Spin conditions in density-matrix bounds: H₂GeS with Ge–S at 2.9 Å, (6e, 5o)

The model geometry is planar C2v, with these bond lengths in Å: Ge–S 2.03; each Ge–H 1.54. Angle: H1–Ge–H2 111°. From there Ge–S is set to 2.9 Å, the pieces moving rigidly. H is the Coulomb Hamiltonian of 6 electrons in the 5 natural orbitals of a CASSCF/cc-pVDZ solution, averaged equally over ³A₁ and ¹A₁, with 22 inner orbitals (11 a₁, 1 a₂, 4 b₁, 6 b₂) kept full. This finite model is defined by its integrals in double precision, and its lower bounds say nothing about the continuum.

Orbitals (C2v labels; main atomic weights):
1 (a₁): mixed; S 3s 62%, Ge 4s 16%
2 (a₁): σ(Ge–S); S 3p 54%, Ge 4p 30%
3 (b₁): π(Ge–S); S 3p 64%, Ge 4p 36%
4 (b₁): π*(Ge–S); Ge 4p 64%, S 3p 36%
5 (a₁): σ*(Ge–S); S 3p 45%, Ge 4p 28%

The determinant Φ with occupations |22110⟩ and unpaired spins up lies at −2473.8986 hartree. E is H's lowest triplet eigenvalue, in millihartree (mEh) from there, and −E will be called the correlation energy. How much does each way of imposing the spin tighten the lower bound, and can the bounds order the triplet and the singlet of this H?

Energy bounds are rounded outwards (lower ones down, upper ones up). The gaps and percentages that follow come from the printed numbers, and are rounded up where marked ≤.

⟨H⟩ is linear in the one- and two-electron density matrices (the moments), so its minimum under conditions that every state obeys is a lower bound, here certified in interval arithmetic. The minimizing moments are called the optimum. With annihilators a, occupations n = a†a and their total N, ⟨B†B⟩ ≥ 0 for any linear combination B of monomials aa (D), a†a† (Q) or a†a (G). For aaa (T1) or a†aa (T2), the three-electron terms cancel in ⟨B†B + BB†⟩ ≥ 0. T2′ is ⟨B†B + CC†⟩ ≥ 0, where C is of type a†aa and B adds single annihilators to it.

Full CI (21 ³A₁ functions) gives a state Ψ with the leading weights |22110⟩ 0.837, |20112⟩ 0.071, |21201⟩ 0.058, |21021⟩ 0.025, |21111⟩ 0.0066, |12111⟩ 0.00087 and occupations 1.998, 1.767, 1.033, 0.967, 0.235. Ψ proves E ≤ −44.823 and is numerically exact, so a lower bound's gap to that is its own slack. The lowest singlet (¹A₁, led by |22200⟩ 0.730, |22020⟩ 0.131) is at most −66.859 and the lowest quintet (⁵A₁, led by |21111⟩ 1.00) is at most 24.0.

With only ⟨X(N − 6)⟩ = 0, for X = 1 or a†a, every spin is admitted, so the singlet caps the bound at −66.859. ⟨X(S_z − 1)⟩ = 0 admits every S ≥ 1. ⟨S²⟩ = 2 on spin-averaged moments admits mixtures, such as 2/3 singlet and 1/3 quintet (2/3×0 + 1/3×6 = 2). Those trial states give 2/3×(−66.859) + 1/3×24.0 ≈ −36.6, which is above E, so this mixture does no harm. One can also fix ⟨S²⟩ together with any S_z of the triplet. In the top component, S_z = 1, which is Ψ's and has 4 ↑ and 2 ↓ electrons, ⟨S₋S₊⟩ = 2 − 1×2 = 0, so ⟨XS₊⟩ = 0 as well.

Lower bounds on E, with gaps over the correlation energy:
imposed | moments | DQG | DQG+T1 | DQG+T1+T2′ | seconds | ⟨S²⟩ at DQG
no spin | 106 | −73.7 (64%) | −69.9 (56%) | −68.1 (52%) | 0.02/0.04/0.2 | 0.13
S², averaged | 106 | −56.25 (25%) | −46.733 (4.3%) | −45.657 (1.9%) | 0.04/0.05/0.2 | 2.00
S_z = 1 alone | 249 | −44.827 (0.0089%) | −44.824 (≤ 0.0023%) | −44.824 (≤ 0.0023%) | 0.06/0.09/0.4 | 2.00
S², S_z = 0 | 249 | −56.02 (25%) | −46.512 (3.8%) | −45.508 (1.5%) | 0.06/0.09/0.4 | 2.00
S², S_z = 1, S₊ | 249 | −44.826 (0.0067%) | −44.824 (≤ 0.0023%) | −44.824 (≤ 0.0023%) | 0.06/0.09/0.4 | 2.00

The top component closes 99.97% of the averaged DQG gap. In a true triplet, the projection theorem gives that component's n↑, n↓ = n/2 ± 1/2 ⟨s·S⟩ for an orbital with occupation n and spin s. At the DQG optima (uncertified):
orbital | n↑, n↓ in Ψ | top component | averaged n | averaged ⟨s·S⟩ | implied n↑, n↓
1 | 0.999, 0.999 | 0.999, 0.999 | 1.996 | −0.001 | 0.998, 0.999
2 | 0.928, 0.839 | 0.928, 0.839 | 1.740 | 0.089 | 0.915, 0.826
3 | 0.974, 0.058 | 0.974, 0.058 | 1.132 | 0.918 | 1.025, 0.107
4 | 0.939, 0.028 | 0.939, 0.028 | 0.859 | 0.907 | 0.883, −0.024
5 | 0.159, 0.075 | 0.159, 0.075 | 0.273 | 0.087 | 0.180, 0.093
No triplet has n₃↑ = 1.025 or n₄↓ = −0.024.

With averaged moments, the DQG optimum violates T1, for example on orbitals 2 [σ(Ge–S)], 3 [π(Ge–S)] and 5 [σ*(Ge–S)]. For B = a₅↑a₃↓a₂↑ (braces are anticommutators), {B†, B} = n₂↑n₃↓n₅↑ + (1−n₂↑)(1−n₃↓)(1−n₅↑) = 1 − n₂↑ − n₃↓ − n₅↑ + n₂↑n₃↓ + n₂↑n₅↑ + n₃↓n₅↑ has the mean 0.029 in the averaged Ψ, but −0.022 in that optimum.

With averaged moments, the DQG optimum violates T2, for example on orbitals 2 [σ(Ge–S)], 3 [π(Ge–S)] and 5 [σ*(Ge–S)]. For B = a†₃↑a₅↑a₂↑, {B†, B} = n₂↑(1−n₃↑)n₅↑ + (1−n₂↑)n₃↑(1−n₅↑) = n₃↑ − n₂↑n₃↑ + n₂↑n₅↑ − n₃↑n₅↑ has the mean 0.029 in the averaged Ψ, but −0.024 in that optimum.

The singlet is bounded with averaged moments and ⟨S²⟩ = 0. With the top component's bounds and the two trial energies, that encloses its height above the triplet.
conditions | singlet ≥ | at least | at most
DQG | −72.11 | −72.11 − (−44.823) = −27.287 | −66.859 − (−44.826) = −22.033
DQG+T1 | −69.66 | −69.66 − (−44.823) = −24.837 | −66.859 − (−44.824) = −22.035
DQG+T1+T2′ | −68.044 | −68.044 − (−44.823) = −23.221 | −66.859 − (−44.824) = −22.035
DQG proves that the singlet is the lower of the two in these orbitals, and the last rung pins the splitting to a width of 1.186, or 5.4% of the trial energies' difference.